Bounds on the charge gap of an acyclic C₁₂H₁₄ non-Kekulé diradical in the Hubbard model

The molecule is C₁₂H₁₄, with the SMILES [CH2]C=C(C=C)C=CC([CH2])=CC=C. Its 12 carbons, numbered in that order, have one π orbital each, and the 11 bonds are 1–2–3–4–5, 6–7–8–9, 10–11–12, 3–6 and 8–10. The Hamiltonian is H = −t Σ hᵢⱼ + U Σ nᵢ↑nᵢ↓, where hᵢⱼ = Σσ (c†ᵢσ cⱼσ + h.c.) hops along a bond. Here t = 1 and U = 2, so energies are in units of t.

E(N) is the lowest energy of this finite lattice model with N π electrons and any spin. We bound Δ = E(13) + E(11) − 2E(12), the model's ionization energy less its electron affinity.

Bounds are rounded outwards (lower ones down, upper ones up). Differences and percentages come from the printed numbers.

The Hückel levels are ±2.1010, ±1.8478, ±1.2593, ±1, ±0.7654 and 0 (twice), so 12 free electrons leave an open shell, with two in the two orbitals at 0. The graph is bipartite, so particle–hole symmetry gives E(13) = E(11) + 2.

energy | N = 11 | N = 12 | N = 13 | second difference
free electrons | −13.9470 | −13.9470 | −13.9470 | 0.0000
least interaction energy | 0 | 0 | 2 | 2
best determinant found (upper bounds) | −9.170 | −8.512 | −7.170 | 0.684
Lanczos vector (upper bounds) | −9.958 | −9.229 | −7.958 | 0.542

The Lanczos vectors have spins 1/2, 1 and 1/2. To prove Δ > 0, lower bounds on E(11) and E(13) must add up to more than 2×(−9.229) = −18.458. For each N we minimize ⟨H⟩ over moments for which ⟨A†B⟩ is a positive semidefinite matrix and ⟨A†(Σnᵢ − N)⟩ = 0, averaging over the symmetry (1↔5, 2↔4), and verify the dual solution in interval arithmetic. For N = 11 and 13 every multiplet has a member with total Sᶻ = ½, so that is fixed too. Rung 0 draws A and B from 1, cᵢσ, nᵢ, nᵢ↑nᵢ↓, cᵢ↑cᵢ↓ and the spins Sᵢ, and each later rung adds a family, all together with adjoints, spin-rotated images and i ↔ j.

rung | added | most moments | seconds | E(11) ≥ | E(12) ≥ | E(13) ≥ | Δ ≥ | Δ ≤
0 | – | 648 | 1.1 | −13.947 | −13.947 | −11.947 | −7.436 | 9.978
1 | nᵢ↓cᵢ↑ on the 12 atoms | 932 | 1.9 | −10.592 | −9.923 | −8.592 | −0.726 | 1.930
2 | Sᶻᵢcⱼ↑ + S⁻ᵢcⱼ↓ on the 11 bonds | 1858 | 8.7 | −10.255 | −9.515 | −8.255 | −0.052 | 1.114
3 | Sᶻᵢcₖ↑ + S⁻ᵢcₖ↓ on the 12 pairs i, k two bonds apart | 3500 | 51 | −10.146 | −9.412 | −8.146 | 0.166 | 0.908

Rung 3 is the first to prove Δ > 0. By the last, 12 electrons are favoured over both 11 and 13 for every chemical potential between −9.229 + 10.146 = 0.917 and −8.146 + 9.229 = 1.083. The last brackets on the three energies are 0.188, 0.183 and 0.188 wide, which makes that on Δ 0.742 wide, or 137% of the trial states' |Δ|.

Rung 2 gives these bounds when it is told less about the sector.

rung 2 with | E(11) ≥ | E(12) ≥ | E(13) ≥ | Δ ≥ | Δ ≤
no condition on Sᶻ | −10.315 | −9.515 | −8.315 | −0.172 | 1.114
only ⟨Σnᵢ⟩ = N | −10.315 | −9.515 | −8.315 | −0.172 | 1.114

These are some of the last rung's uncertified moments, with the symmetry-averaged trial states' in brackets.

moment | N = 11 | N = 12 | N = 13
⟨n₁⟩ | 0.905 (0.870) | 1.000 (1.000) | 1.095 (1.130)
⟨n₂⟩ | 0.942 (0.940) | 1.000 (1.000) | 1.058 (1.060)
⟨n₃⟩ | 0.869 (0.808) | 1.000 (1.000) | 1.131 (1.192)
⟨n₆⟩ | 0.922 (0.927) | 1.000 (1.000) | 1.078 (1.073)
⟨n₇⟩ | 0.889 (0.828) | 1.000 (1.000) | 1.111 (1.172)
⟨n₈⟩ | 0.937 (0.961) | 1.000 (1.000) | 1.063 (1.039)
⟨n₉⟩ | 0.918 (0.944) | 1.000 (1.000) | 1.082 (1.056)
Σ⟨nᵢ↑nᵢ↓⟩ | 1.427 (1.554) | 1.799 (1.875) | 2.427 (2.554)

For other values of U rung 2 gives:

U | E(11) | E(12) | E(13) | Δ ≥ | trial Δ | Δ ≤
1 | [−11.844, −11.723] | [−11.479, −11.344] | [−10.844, −10.723] | 0.000 | 0.242 | 0.512
4 | [−8.141, −7.547] | [−6.813, −6.321] | [−4.141, −3.547] | 0.360 | 1.548 | 2.532
8 | [−6.077, −5.258] | [−4.108, −3.621] | [1.923, 2.742] | 3.088 | 4.726 | 5.700
16 | [−4.612, −3.753] | [−2.193, −1.888] | [11.388, 12.247] | 10.552 | 12.270 | 12.880